Boundary terms in a cluster bound for the Hubbard model on the sawtooth chain at n = 1

Spin-½ electrons move on an infinite one-dimensional lattice with sites A and B in each cell. Each cell's bonds, with the far end's cell offset in brackets, are of two types:
  α (base): A–A(1), with t = 1
  β (teeth): A–B, B–A(1), with t = 2
Coordination numbers are 4 for A, and 2 for B.

  H = −Σ_bonds t T_ij + Σ_sites U d_i,

with T_ij = Σ_σ (c†_iσ c_jσ + h.c.), n_i = n_i↑ + n_i↓ and d_i = n_i↑ n_i↓. Here U = 2. There is n = 1 electron per site, and e is the ground-state energy per site.

Take the cluster A0 B0 A1 B1 A2 B2, with sites numbered 1 to 6 in that order. Sites are named by position, so B1 is site B of cell 1. Which equalities between the means of equivalent operators raise its lower bound on e most, starting from equal weights?

Bounds are rounded outwards (lower ones down, upper ones up). Gaps and percentages come from the printed numbers.

Averaging a ground state over the lattice's symmetries keeps its energy and gives equivalent terms equal means. So if a cluster operator h has the same total coefficient, for each type of term, as one cell of H − μ Σ n_i, then 2e − 2μ = ⟨h⟩, which is at least the lowest level λ of h over all sectors of particle number and Sᶻ. Each bound has its own best μ, and a cluster's means refer to a mixture of the lowest states of h with the right density. The cluster has the bonds α 13 35, β 12 23 34 45 56. Equal weights give
  h = −0.5(T_13 + T_35) − 0.8(T_12 + T_23 + T_34 + T_45 + T_56) + (2/3)(d_1 + d_2 + d_3 + d_4 + d_5 + d_6) − μ[(1/3)(n_1 + n_2 + n_3 + n_4 + n_5 + n_6)],
and e ≥ −2.4847 at μ ≈ 1.26. The largest sector has 400 states. Some of the means that should agree are (uncertified)
  d_1 0.148, d_3 0.161, d_5 0.211;
  d_2 0.163, d_4 0.270, d_6 0.408;
  T_13 0.644, T_35 0.515;
  T_12 1.686, T_23 0.923, T_34 1.418, T_45 0.972, T_56 1.623;
  n_1 0.860, n_3 0.857, n_5 0.978;
  n_2 0.883, n_4 1.094, n_6 1.327.

Upper bounds come from trial states. Uncorrelated sites, filled at random so as to minimize just the on-site terms, have energy 0. A Hartree–Fock state with no appreciable local spins and about equal densities on equivalent sites gives e ≤ −2.2016. Matrix-product states of bond dimension 16 and 40 give e ≤ −2.2304 and −2.2309. A gap is the distance from a lower bound to −2.2309, relative to the energy 2.2309 gained over the uncorrelated sites.

If operators F and G are equivalent in the lattice, a multiple of F − G may be added to h, and the best one forces ⟨F⟩ = ⟨G⟩. We write X_ij = Σ_σ (c†_iσ c_jσ + h.c.) n_i,−σ, Y_ij = Σ_σ (c†_iσ c_jσ + h.c.)(n_i,−σ − n_j,−σ)² and R_kij = c†_k↑ c†_k↓ (c_i↓ c_j↑ + c_j↓ c_i↑) + h.c. For the five types of operator whose means disagree most, among simple ones on up to three orbitals, imposing just the most violated relation gives
  n_6 T_34 − n_2 T_45, with mean 0.962: e ≥ −2.3991;
  Y_12 − Y_23, with mean 0.889: e ≥ −2.4170;
  n_5 T_12 − n_1 T_45, with mean 0.833: e ≥ −2.4258;
  n_4 T_56 − n_4 T_23, with mean 0.797: e ≥ −2.3949;
  T_12 − T_23, with mean 0.763: e ≥ −2.4158.
Each step below makes such trials and keeps the best, reoptimizing all coefficients. An arrow is a translation, and ~ another symmetry.
step | F | G | their sites | ⟨F⟩, ⟨G⟩ before | both after | lower bound | its rise as a share of the starting gap
1 | n_4 T_56 | n_4 T_23 | B1 A2 B2 ~ B1 B0 A1 | 1.914, 1.117 | 1.338 | −2.3949 | 35%
2 | n_6 | n_2 | B2 → B0 | 1.491, 0.897 | 1.057 | −2.3340 | 24%
3 | n_1 T_25 | n_5 T_14 | A0 B0 A2 ~ A2 A0 B1 | −0.406, −0.850 | −0.593 | −2.3199 | 5.6%
4 | n_3 T_12 | n_3 T_45 | A1 A0 B0 ~ A1 B1 A2 | 1.211, 1.009 | 1.041 | −2.3132 | 2.6%
5 | d_5 T_34 | d_1 T_23 | A2 A1 B1 ~ A0 B0 A1 | 0.213, 0.095 | 0.175 | −2.3056 | 3.0%
6 | n_1 n_2 | n_3 n_4 | A0 B0 → A1 B1 | 0.948, 0.721 | 0.835 | −2.2968 | 3.5%
7 | d_4 T_23 | d_6 T_45 | B1 B0 A1 → B2 B1 A2 | 0.368, 0.254 | 0.326 | −2.2918 | 2.0%
8 | Y_12 | Y_34 | A0 B0 → A1 B1 | 0.975, 0.858 | 0.900 | −2.2888 | 1.2%
9 | R_645 | R_234 | B2 B1 A2 ~ B0 A1 B1 | −0.041, −0.108 | −0.077 | −2.2867 | 0.8%
10 | n_1 T_23 | n_3 T_12 | A0 B0 A1 ~ A1 A0 B0 | 1.148, 1.061 | 1.093 | −2.2853 | 0.6%
11 | d_2 T_34 | d_4 T_56 | B0 A1 B1 → B1 A2 B2 | 0.384, 0.335 | 0.358 | −2.2836 | 0.7%
12 | X_25 | X_63 | B0 A2 ~ B2 A1 | −0.321, −0.364 | −0.339 | −2.2827 | 0.4%
13 | n_5 T_12 | n_1 T_45 | A2 A0 B0 ~ A0 B1 A2 | 1.281, 1.216 | 1.259 | −2.2815 | 0.5%
14 | X_12 | X_56 | A0 B0 → A2 B2 | 0.628, 0.595 | 0.603 | −2.2809 | 0.2%
15 | n_6 T_35 | n_4 T_13 | B2 A1 A2 → B1 A0 A1 | 0.537, 0.500 | 0.521 | −2.2804 | 0.2%

At step 2 the largest mismatch, 0.944 between n_6 T_45 and n_2 T_34, would have gained 0.0271, against 0.0609 for the one kept. Steps 1, 3, 4, 5, 6, 7, 8, 9, 10, 11, 12, 13, 14 and 15 bring in operators that h did not contain. Rounded to three decimals, the final certificate, at μ = 2.203, adds to h
  0.235(n_4 T_56 − n_4 T_23) + 0.76(n_6 − n_2) + 0.132(n_1 T_25 − n_5 T_14) + 0.15(n_3 T_12 − n_3 T_45) + 0.283(d_5 T_34 − d_1 T_23) + 0.137(n_1 n_2 − n_3 n_4) + 0.287(d_4 T_23 − d_6 T_45) + 0.019(Y_12 − Y_34) + 0.092(R_645 − R_234) + 0.144(n_1 T_23 − n_3 T_12) + 0.187(d_2 T_34 − d_4 T_56) + 0.108(X_25 − X_63) + 0.12(n_5 T_12 − n_1 T_45) + 0.07(X_12 − X_56) + 0.045(n_6 T_35 − n_4 T_13).
With 0, 1, 2, … electrons the lowest levels are about 0.00, −2.73, −5.37, −7.21, −8.81, −8.965, −8.967, −8.956, −8.919, −8.50, −7.87, −6.51, −4.81. The proved minimum gives e ≥ [−8.9671 + 2.203 × 2]/2 ≥ −2.2806. A separate certificate, not shown, has less rounded coefficients, and its own minimum over all particle numbers gives −2.2804.

Optimizing the weights of H's terms imposes 13 relations and gives −2.2792. Whole families, with S_i the spin at i, P_ij = c†_i↑ c†_i↓ c_j↓ c_j↑ + h.c. and S_ij = ½ c†_i σ c_j + h.c. (σ being the Pauli matrices), add to that:
family | more relations | lower bound | share of that gap closed
+ X_ij | 20 | −2.2781 | 2.3%
+ R_kij | 28 | −2.2781 | 2.3%
+ d_k T_ij | 28 | −2.2783 | 1.9%
+ S_k·S_ij | 28 | −2.2784 | 1.7%
+ n_i d_j | 20 | −2.2784 | 1.7%
+ n_k T_ij | 28 | −2.2784 | 1.7%
+ n_k S_i·S_j | 28 | −2.2786 | 1.2%
+ P_ij | 8 | −2.2786 | 1.2%
+ d_i d_j | 8 | −2.2787 | 1.0%
+ S_i·S_j | 8 | −2.2787 | 1.0%
+ d_k S_i·S_j | 28 | −2.2787 | 1.0%
+ n_i n_j | 8 | −2.2788 | 0.8%
+ T_ij | 3 | −2.2789 | 0.6%
+ Y_ij | 8 | −2.2789 | 0.6%
+ n_k n_i n_j | 8 | −2.2790 | 0.4%
+ the families on up to two orbitals together | 83 | −2.2781 | 2.3%
The first eight families' largest mismatches at the optimized weights are X_12 0.617 against X_56 0.586; R_236 −0.081 against R_625 −0.117; d_1 T_24 0.029 against d_3 T_46 0.018; S_5·S_26 0.189 against S_3·S_26 0.180; n_6 d_5 0.123 against n_2 d_1 0.112; n_5 T_36 −0.687 against n_3 T_14 −0.705; n_4 S_5·S_6 −0.219 against n_4 S_2·S_3 −0.226; P_45 0.175 against P_56 0.164.
The last row took 2 s from a warm start, and the 15 chosen relations reach 99% of its gain over their starting point.

The gap 0.0472 of the best bound splits among the terms of H by the difference of their uncertified means:
term | coefficient per site | mean in the bound | in the best trial state | part of the gap
d_i on A | 1 | 0.1931 | 0.1725 | −0.021
d_i on B | 1 | 0.2450 | 0.2751 | 0.030
T_ij on α bonds | −0.5 | 0.3072 | 0.5050 | −0.099
T_ij on β bonds | −2 | 1.2813 | 1.2130 | 0.137

Result: −2.2781 ≤ e ≤ −2.2309, a gap of 2.1%. The lower bound comes from adding the family X_ij, by a separate certificate that is not shown. The best mean-field energy found, −2.2016, is too high by 0.0293 to 0.0765.